Ising model on the fcc lattice, with J₁, J₃, J₄, J₅, J₆ and h

The infinite fcc lattice consists of the integer points (x, y, z) with x + y + z even, with metric R² = x² + y² + z². Each site has a spin σ = ±1, and H = Σ J σᵢσⱼ − Σ h σᵢ, counting each pair once, with couplings labelled by symmetry class.

class | R² | example | pairs per site
1 | 2 | (0,0,0) to (1,1,0) | 6
3 | 6 | (0,0,0) to (2,1,1) | 12
4 | 8 | (0,0,0) to (2,2,0) | 6
5 | 10 | (0,0,0) to (3,1,0) | 12
6 | 12 | (0,0,0) to (2,2,2) | 4

Bound the ground-state energy per site, E₀, for (J₁, J₃, J₄, J₅, J₆, h) = (5, 1, 1, 1, 1, 48) and (6, 3, 5, −4, 6, 27).

With spatial averages M = ⟨σ⟩ and C = ⟨σᵢσⱼ⟩, the energy per site is E = 6J₁C₁ + 12J₃C₃ + 6J₄C₄ + 12J₅C₅ + 4J₆C₆ − hM. An inequality that holds in every state of a small cluster can be averaged over all the cluster's symmetry images. That makes it a linear constraint on these moments in any configuration, periodic or not. Below, a, b, c, … are the values on a cluster's sites, in order, and brackets give the classes of their pairs. Each step adds a constraint that the last optimum violates, and minimizes E again. The steps were picked from a wider search, with the final certificate known.

For (5, 1, 1, 1, 1, 48), E = −48M + 30C₁ + 12C₃ + 6C₄ + 12C₅ + 4C₆. Term by term, E ≥ −112 at the moments (M, C₁, C₃, C₄, C₅, C₆) = (1, −1, −1, −1, −1, −1).
On the pair a (0,0,0), b (1,1,0) [in class 1], L₁ = ⟨(1−a)(1−b)⟩ = 1 − 2M + C₁ ≥ 0. It was −2 at the last optimum; now linear programming gives E ≥ −64 at (0, −1, −1, −1, −1, −1).
On the tetrahedron a (0,0,0), b (3,1,0), c (3,0,1), d (0,1,1) [ad, bc in class 1; ab, ac, bd, cd in 5], ⟨(a+b+c+d−1)²⟩ = 5 − 8M + 4C₁ + 8C₅ ≥ 1, as the sum is odd, so L₂ = 1 − 2M + C₁ + 2C₅ ≥ 0. It was −2; now E ≥ −52 at (0, −1, −1, −1, 0, −1).
On the regular tetrahedron a (0,0,0), b (1,1,0), c (1,0,1), d (0,1,1) [all pairs in class 1], ⟨(a+b+c+d−1)²⟩ = 5 − 8M + 12C₁ ≥ 1, so L₃ = 1 − 2M + 3C₁ ≥ 0. It was −2; now E ≥ −46 at (1/2, 0, −1, −1, 0, −1).
On (0,0,0), (2,2,2) [in class 6], L₄ = ⟨(1−a)(1−b)⟩ = 1 − 2M + C₆ ≥ 0. It was −1; now E ≥ −42 at (1/2, 0, −1, −1, 0, 0).
On a (1,0,−1), b (1,−1,0), c (2,0,0), d (−1,1,0), e (0,2,0), f (−1,0,1), g (0,1,1), k (1,2,1), l (0,0,2), m (1,1,2) [ab, ac, bc, de, df, dg, eg, ek, fg, fl, gk, gl, gm, km, lm in 1; ad, ae, ag, bf, bg, bl, cg, ck, cm, dk, dl, ef, em, fm, kl in 3; af, ak, bd, bm, ce, cl, dm, el, fk in 4; al, am, be, bk, cd, cf in 5], ⟨(a+b+c+d+e+f+g+k+l+m−3)²⟩ = 19 − 60M + 30C₁ + 30C₃ + 18C₄ + 12C₅ ≥ 1, so L₅ = 3 − 10M + 5C₁ + 5C₃ + 3C₄ + 2C₅ ≥ 0. It was −10; now E ≥ −104/5 at (0, −1/3, −11/15, 1, −1/3, −1).
On a (−1,0,−1), b (2,1,−1), c (1,−1,0), d (2,0,0), e (−1,1,0), f (0,2,0), g (0,−1,1), k (1,2,1), add these lines, whose means follow the arrows:
  −3(a + b + c + d + e + f + g + k) → −24M
  ae + bd + cd + cg + ef + fk → 6C₁
  ac + af + ag + bc + bf + bk + dg + dk + eg + ek → 10C₃
  ce + df → 2C₄
  ab + ad + be + cf + ck + de + fg + gk → 8C₅
  ak + bg → 2C₆
Over 2⁸ states the least sum is −8, so L₆ = 4 − 12M + 3C₁ + 5C₃ + C₄ + 4C₅ + C₆ ≥ 0. It was −2; now E ≥ −98/5 at (0, −1/3, −2/15, 0, −1/3, −1).
On a (1,0,−1), b (0,1,−1), c (1,−1,0), d (2,0,0), e (−1,1,0), f (0,2,0), g (0,−1,1), k (−1,0,1), l (2,1,1), m (1,2,1), o (0,0,2), p (1,1,2) [ab, ac, ad, be, bf, cd, cg, dl, ef, ek, fm, gk, go, ko, lm, lp, mp, op in 1; ae, af, ag, al, bc, bd, bk, bm, ck, cl, co, dg, dm, dp, eg, em, eo, fk, fl, fp, gp, kp, lo, mo in 3; ak, am, bg, bl, ce, cp, df, do, ep, fo, gl, km in 4; ao, ap, bo, bp, cf, cm, de, dk, el, fg, gm, kl in 5], ⟨(a+b+c+d+e+f+g+k+l+m+o+p−3)²⟩ = 21 − 72M + 36C₁ + 48C₃ + 24C₄ + 24C₅ ≥ 1, so L₇ = 5 − 18M + 9C₁ + 12C₃ + 6C₄ + 6C₅ ≥ 0. It was −8/5; now E ≥ −58/3 at (1/3, −1/9, 2/9, 0, −1/9, −1/3).
The certificate is E + 58/3 = 3L₂ + (11/2)L₃ + (7/2)L₄ + (3/2)L₅ + (1/2)L₆ + (1/6)L₇, in which no term is negative. From above, a search of periodic cells suggests σ = −1 only where 3y + 2z ≡ 0, 1, 5, 6 mod 12 (12-site cell). Per cell 40 of 72, 56 of 144, 36 of 72, 80 of 144 and 32 of 48 pairs are antiparallel, which matches the optimum, so E₀ = −58/3.
Relative to the ordering energy (a uniformly random configuration’s energy minus this one’s), 58/3, the gap went 479%, 231%, 169%, 138%, 117%, 7.6%, 1.4%, 0, and dropping one constraint reopens it to 25% (L₂), 55% (L₃), 17% (L₄), 3.4% (L₅), 3.4% (L₆) or 1.4% (L₇). As C₄ = (1/2)L₂ − (1/2)L₃ + (1/2)L₄ + (1/2)L₅ − (1/2)L₆, any configuration within ε of E₀ has −ε ≤ C₄ ≤ (1/3)ε.

For (6, 3, 5, −4, 6, 27), E = −27M + 36C₁ + 36C₃ + 30C₄ − 48C₅ + 24C₆. With L₁ to L₇, E ≥ −295/2 at (−5/6, −8/9, −1, −1, 1, −1).
On (0,0,0), (3,1,0), (1,3,0) [bc in 4; ab, ac in 5], (b+c−a)² ≥ 1 gives L₈ = 1 + C₄ − 2C₅ ≥ 0. It was −2; now E ≥ −289/3 at (−1, −1, −1, −5/9, 2/9, −1).
On (1,2,−1), (0,0,0), (2,1,1) [all pairs in class 3], (a+b+c)² ≥ 1 gives L₉ = 1 + 3C₃ ≥ 0. It was −2; now E ≥ −76 at (−2/3, −7/9, −1/3, −1, 0, −1).
On (0,0,0), (1,1,0), (1,0,1) [all pairs in class 1], (a+b+c)² ≥ 1 gives L₁₀ = 1 + 3C₁ ≥ 0. It was −4/3; now E ≥ −218/3 at (0, −1/3, −1/3, −1/9, 4/9, −1).
On (0,0,0), (1,1,0), (2,2,2) [ab in 1; bc in 3; ac in 6], (a+b+c)² ≥ 1 gives L₁₁ = 1 + C₁ + C₃ + C₆ ≥ 0. It was −2/3; now E ≥ −237/4 at (1/4, −1/6, −1/3, 1/4, 5/8, −1/2).
On a (2,−1,−1), b (−1,2,−1), c (0,0,0), d (1,1,0), e (1,0,1), f (0,1,1), g (−1,−1,2), k (2,2,2), add:
  −6(a + b + g + k) − 12(c + d + e + f) → −72M
  12(cd + ce + cf + de + df + ef) → 72C₁
  5(ac + ad + ae + bc + bd + bf + cg + dk + eg + ek + fg + fk) → 60C₃
  9(af + be + ck + dg) → 36C₆
Over 2⁸ states the least sum is −48, so L₁₂ = 4 − 6M + 6C₁ + 5C₃ + 3C₆ ≥ 0. It was −5/3; now E ≥ −167/3 at (1/9, 1/9, −1/3, −1/3, 1/3, −7/9).
On a (0,0,0), b (2,0,0), c (1,1,0), d (0,2,0), e (2,2,0), f (1,0,1), g (0,1,1), k (2,1,1), l (1,2,1), m (0,0,2), o (2,0,2), p (1,1,2), r (0,2,2), s (2,2,2), add:
  −4(c + f + g + k + l + p) − 6(a + b + d + e + m + o + r + s) → −72M
  3(ac + af + ag + bc + bf + bk + cd + ce + dg + dl + ek + el + fm + fo + gm + gr + ko + ks + lr + ls + mp + op + pr + ps) + 2(cf + cg + ck + cl + fg + fk + fp + gl + gp + kl + kp + lp) → 96C₁
  4(ak + al + ap + bg + bl + bp + cm + co + cr + cs + df + dk + dp + ef + eg + ep + fr + fs + go + gs + km + kr + lm + lo) → 96C₃
  8(ae + ao + ar + bd + bm + bs + dm + ds + eo + er + ms + or) → 96C₄
  3(as + br + do + em) → 12C₆
Over 2¹⁴ states the least sum is −60, so L₁₃ = 5 − 6M + 8C₁ + 8C₃ + 8C₄ + C₆ ≥ 0. It was −8/9; now E ≥ −55 at (1/9, 1/9, −1/3, −2/9, 7/18, −7/9).
On (0,0,0), (4,0,0), (1,1,0) [ac in 1; bc in 5; ab in a further class 8, with R² = 16], (a−b+c)² ≥ 1 gives 1 + C₁ − C₅ − C₈ ≥ 0. On the tetrahedron a (−2,0,0), b (2,0,0), c (0,−2,2), d (0,2,2) [ac, ad, bc, bd in 6; ab, cd in 8], ⟨(a+b+c+d−1)²⟩ = 5 − 8M + 8C₆ + 4C₈ ≥ 1, so 1 − 2M + 2C₆ + C₈ ≥ 0. Adding these two cancels C₈ and leaves L₁₄ = 2 − 2M + C₁ − C₅ + 2C₆ ≥ 0. It was −1/18; now E ≥ −384/7 at (2/21, 5/63, −1/3, −13/63, 25/63, −47/63).
The certificate is E + 384/7 = (159/7)L₈ + (99/56)L₉ + (39/4)L₁₁ + (153/56)L₁₂ + (51/56)L₁₃ + (18/7)L₁₄. Take σ = −1 only where 7y + 3z ≡ 0, 1, 3, 5, 7, 10, 12, 15, 17, 19 mod 21 (21-site cell). Per cell 56 of 126, 168 of 252, 76 of 126, 80 of 252 and 72 of 84 pairs are antiparallel, and the moments are (1/21, 1/9, −1/3, −13/63, 23/63, −5/7), so −384/7 ≤ E₀ ≤ −351/7. The gap, (159/7)·(4/63) + (39/4)·(4/63) + (153/56)·(4/7) + (51/56)·(4/7) + (18/7)·(2/9) = 33/7, comes from L₈ = 4/63, L₁₁ = 4/63, L₁₂ = 4/7, L₁₃ = 4/7 and L₁₄ = 2/9. The search did not close it.
Relative to the ordering energy, 351/7, the gap went 194%, 92%, 52%, 45%, 18%, 11%, 9.7%, 9.4%, and dropping one constraint widens it to 71% (L₈), 11% (L₉), 22% (L₁₁), 17% (L₁₂), 11% (L₁₃) or 9.7% (L₁₄). The simpler choice of σ = −1 only where z ≡ 0, 1 mod 4 (4-site cell) has moments (0, 1/3, −1/3, −1/3, 1/3, −1), so the certificate's nonzero terms are L₁₂ = 4/3 and L₁₃ = 4/3, and it lies (153/56)·(4/3) + (51/56)·(4/3) = 34/7 above the lower bound.

The searches whose results were kept took 4 s.